One electron on the bare nuclei of C₄H₃NO₂ (SMILES O=Nc1ccco1)

The 10 nuclei of C₄H₃NO₂ are fixed by this idealized Z-matrix, in bohr and degrees:
O1
N2 O1 2.35
C3 N2 2.75 O1 114
C4 C3 2.6 N2 124.5 O1 180
C5 C4 2.7 C3 106.5 N2 180
C6 C5 2.6 C4 106 C3 0
O7 C6 2.55 C5 110.5 C4 0
H8 C4 2.05 C3 126 N2 0
H9 C5 2.05 C4 127.5 C3 180
H10 C6 2.05 C5 134 C4 180
One nonrelativistic electron in ℝ³ has H = −½Δ − Σ Zᵢ/rᵢ in atomic units. We enclose the deepest levels of this ion, C₄H₃NO₂⁴⁹⁺.

Bounds are rounded outwards (lower ones down, upper ones up). Percentages come from the printed numbers.

Near a nucleus Z, the other 9 attract by Φ + U₁ + U₂ + …, where the multipole Uₗ has the angular mean square (Mₗrˡ)²/(2l+1), so M₁ is the field. Its 1s level should be near e = −Z²/2 − Φ. Distances are shown rounded, but all sums use them unrounded.
O1: Φ = 7/2.35 + 6/4.28 + 6/6.72 + 6/8.48 + 6/7.70 + 8/5.24 + 1/7.68 + 1/10.5 + 1/9.10 ≈ 8.621, so e ≈ −40.621. The fields, 1.3 from N2, 0.33 from C3, 0.29 from O7, 0.13 from C4 and 5 more, combine to M₁ = 2.03; M₂ = 0.601 and M₃ = 0.229.
N2: Φ = 8/2.35 + 6/2.75 + 6/4.74 + 6/6.92 + 6/6.82 + 8/4.77 + 1/5.40 + 1/8.83 + 1/8.58 ≈ 10.693, so e ≈ −35.193. The fields, 1.4 from O1, 0.79 from C3, 0.35 from O7, 0.27 from C4 and 5 more, combine to M₁ = 1.70; M₂ = 0.667 and M₃ = 0.329.
C3: Φ = 8/4.28 + 7/2.75 + 6/2.6 + 6/4.25 + 6/4.16 + 8/2.60 + 1/4.15 + 1/6.24 + 1/6.04 ≈ 13.223, so e ≈ −31.223. The fields, 1.2 from O7, 0.93 from N2, 0.89 from C4, 0.44 from O1 and 5 more, combine to M₁ = 0.722; M₂ = 0.743 and M₃ = 0.320.
C4: Φ = 8/6.72 + 7/4.74 + 6/2.6 + 6/2.7 + 6/4.23 + 8/4.24 + 1/2.05 + 1/4.27 + 1/6.27 ≈ 11.383, so e ≈ −29.383. The fields, 0.89 from C3, 0.82 from C5, 0.44 from O7, 0.33 from C6 and 5 more, combine to M₁ = 1.75; M₂ = 0.532 and M₃ = 0.230.
C5: Φ = 8/8.48 + 7/6.92 + 6/4.25 + 6/2.7 + 6/2.6 + 8/4.23 + 1/4.27 + 1/2.05 + 1/4.29 ≈ 10.744, so e ≈ −28.744. The fields, 0.89 from C6, 0.82 from C4, 0.45 from O7, 0.33 from C3 and 5 more, combine to M₁ = 1.81; M₂ = 0.510 and M₃ = 0.223.
C6: Φ = 8/7.70 + 7/6.82 + 6/4.16 + 6/4.23 + 6/2.6 + 8/2.55 + 1/6.23 + 1/4.16 + 1/2.05 ≈ 11.260, so e ≈ −29.260. The fields, 1.2 from O7, 0.89 from C5, 0.35 from C3, 0.33 from C4 and 5 more, combine to M₁ = 1.94; M₂ = 0.592 and M₃ = 0.293.
O7: Φ = 8/5.24 + 7/4.77 + 6/2.60 + 6/4.24 + 6/4.23 + 6/2.55 + 1/6.22 + 1/6.20 + 1/3.90 ≈ 11.068, so e ≈ −43.068. The fields, 0.92 from C6, 0.89 from C3, 0.34 from C5, 0.33 from C4 and 5 more, combine to M₁ = 1.78; M₂ = 0.535 and M₃ = 0.223.

Cutting space into disjoint balls and their exterior, with Neumann conditions, lowers every level. For a nucleus alone in a ball of radius d, the slopes of hydrogen's regular s and p solutions at Zd give floors, in units of Z²: O (d = 0.7) has its first two levels above −0.503×64 and −0.181×64; N (d = 0.8) has its first two levels above −0.503×49 and −0.181×49; C (d = 0.9) has its first two levels above −0.504×36 and −0.183×36; H (d = 0.6) has no level under −2.557. In O7's ball the others attract by at most Σ Z/(distance − 0.7) ≈ 8/4.54 + 7/4.07 + 6/1.90 + 6/3.54 + 6/3.53 + 6/1.85 + 1/5.52 + 1/5.50 + 1/3.20, which rounds up to 14.0. The exterior's potential is harmonic, so it is lowest on some ball's surface. For each ball, here are that attraction, the floors under its first two levels, and the floor under the potential on its surface.
ball | others | first | second | surface
O1 | 10.7 | −42.9 | −22.3 | −22.2
N2 | 14.3 | −39.0 | −23.2 | −23.1
C3 | 18.8 | −37.0 | −25.4 | −25.5
C4 | 15.7 | −33.9 | −22.3 | −22.4
C5 | 14.8 | −33.0 | −21.4 | −21.5
C6 | 15.8 | −34.0 | −22.4 | −22.5
O7 | 14.0 | −46.2 | −25.6 | −25.5
H8 (the worst H) | 12.9 | −15.5 | – | −14.6
So at most 7 levels lie under ρ = −25.6, set by O7's second level, and the ground energy is at least −46.2, against −1250 for the united atom.

With that count, Temple's lower bound lies about σ²/(−25.6 − e) under the energy of a trial function with variance σ². A plain 1s has σ² ≈ M₁²/Z² + 9M₂²/2Z⁴ + 45M₃²/Z⁶. The factor 1 + Σ Uₗ(1/(lZ²) + r/((l+1)Z)), over l ≤ L, cancels those multipoles and gains about 9M₁²/4Z⁴ + 15M₂²/2Z⁶ + 525M₃²/8Z⁸.
O1: σ² ≈ 2.03²/64 + 0.601²/910 + 0.229²/5825 ≈ 0.065, and with every remainder bounded it is at most 0.065, costing 0.065/15.0 = 0.0043. Polarizing gains 0.0023 + 1.0×10⁻⁵ + 2.1×10⁻⁷, and leaves σ² ≤ 0.00061, 5.5×10⁻⁵, 4.2×10⁻⁵ for L = 1, 2, 3.
N2: σ² ≈ 1.70²/49 + 0.667²/534 + 0.329²/2614 ≈ 0.060, and with every remainder bounded it is at most 0.061, costing 0.061/9.59 = 0.0064. Polarizing gains 0.0027 + 2.8×10⁻⁵ + 1.2×10⁻⁶, and leaves σ² ≤ 0.00095, 0.00012, 6.2×10⁻⁵ for L = 1, 2, 3.
C3: σ² ≈ 0.722²/36 + 0.743²/288 + 0.320²/1037 ≈ 0.016, and with every remainder bounded it is at most 0.017, costing 0.017/5.62 = 0.0030. Polarizing gains 0.00091 + 8.9×10⁻⁵ + 4.0×10⁻⁶, and leaves σ² ≤ 0.0022, 0.00014, 2.6×10⁻⁵ for L = 1, 2, 3.
C4: σ² ≈ 1.75²/36 + 0.532²/288 + 0.230²/1037 ≈ 0.086, and with every remainder bounded it is at most 0.087, costing 0.087/3.78 = 0.023. Polarizing gains 0.0053 + 4.5×10⁻⁵ + 2.1×10⁻⁶, and leaves σ² ≤ 0.0017, 0.00032, 0.00025 for L = 1, 2, 3.
C5: σ² ≈ 1.81²/36 + 0.510²/288 + 0.223²/1037 ≈ 0.092, and with every remainder bounded it is at most 0.092, costing 0.092/3.14 = 0.029. Polarizing gains 0.0057 + 4.2×10⁻⁵ + 1.9×10⁻⁶, and leaves σ² ≤ 0.0017, 0.00034, 0.00028 for L = 1, 2, 3.
C6: σ² ≈ 1.94²/36 + 0.592²/288 + 0.293²/1037 ≈ 0.11, and with every remainder bounded it is at most 0.11, costing 0.11/3.66 = 0.030. Polarizing gains 0.0065 + 5.6×10⁻⁵ + 3.4×10⁻⁶, and leaves σ² ≤ 0.0022, 0.00049, 0.00038 for L = 1, 2, 3.
O7: σ² ≈ 1.78²/64 + 0.535²/910 + 0.223²/5825 ≈ 0.050, and with every remainder bounded it is at most 0.050, costing 0.050/17.5 = 0.0029. Polarizing gains 0.0017 + 8.2×10⁻⁶ + 1.9×10⁻⁷, and leaves σ² ≤ 0.00038, 3.5×10⁻⁵, 2.4×10⁻⁵ for L = 1, 2, 3.

Lehmann's method treats the 7 functions together: if (H−λ)(H−ρ) is negative on the span of m of them, m levels lie between λ and ρ. Terms between sites are bounded by Cauchy–Schwarz. This and Ritz's upper bounds take 0.9 s of interval arithmetic. The table has each level's enclosure without polarization, its widths before rounding as L grows, and the best enclosure.
level | near | L=0 | widths at L=1, 2, 3 | best | width/Φ
1 | O7 | [−43.0709, −43.0680] | 2×10⁻⁵, 2×10⁻⁶, 1×10⁻⁶ | [−43.069787, −43.069785] | 2×10⁻⁵%
2 | O1 | [−40.6254, −40.6210] | 4×10⁻⁵, 3×10⁻⁶, 2×10⁻⁶ | [−40.623295, −40.623291] | 5×10⁻⁵%
3 | N2 | [−35.1993, −35.1929] | 0.0001, 1×10⁻⁵, 6×10⁻⁶ | [−35.195690, −35.195683] | 7×10⁻⁵%
4 | C3 | [−31.2263, −31.2232] | 0.0004, 2×10⁻⁵, 5×10⁻⁶ | [−31.224243, −31.224237] | 5×10⁻⁵%
5 | C4 | [−29.406, −29.382] | 0.0004, 8×10⁻⁵, 6×10⁻⁵ | [−29.38801, −29.38794] | 0.0006%
6 | C6 | [−29.289, −29.259] | 0.0006, 0.0001, 0.0001 | [−29.26629, −29.26618] | 0.001%
7 | C5 | [−28.774, −28.743] | 0.0005, 0.0001, 8×10⁻⁵ | [−28.74976, −28.74967] | 0.0008%

The O levels spread over at least 2.44, from O7 up to O1. The C levels spread over at least 2.47, from C3 up to C5. To more digits C6's e is in [−29.2595807, −29.2595806], so level 6 lies between 0.00659 and 0.00671 below it. The balls' −46.2 was 7.3% too low.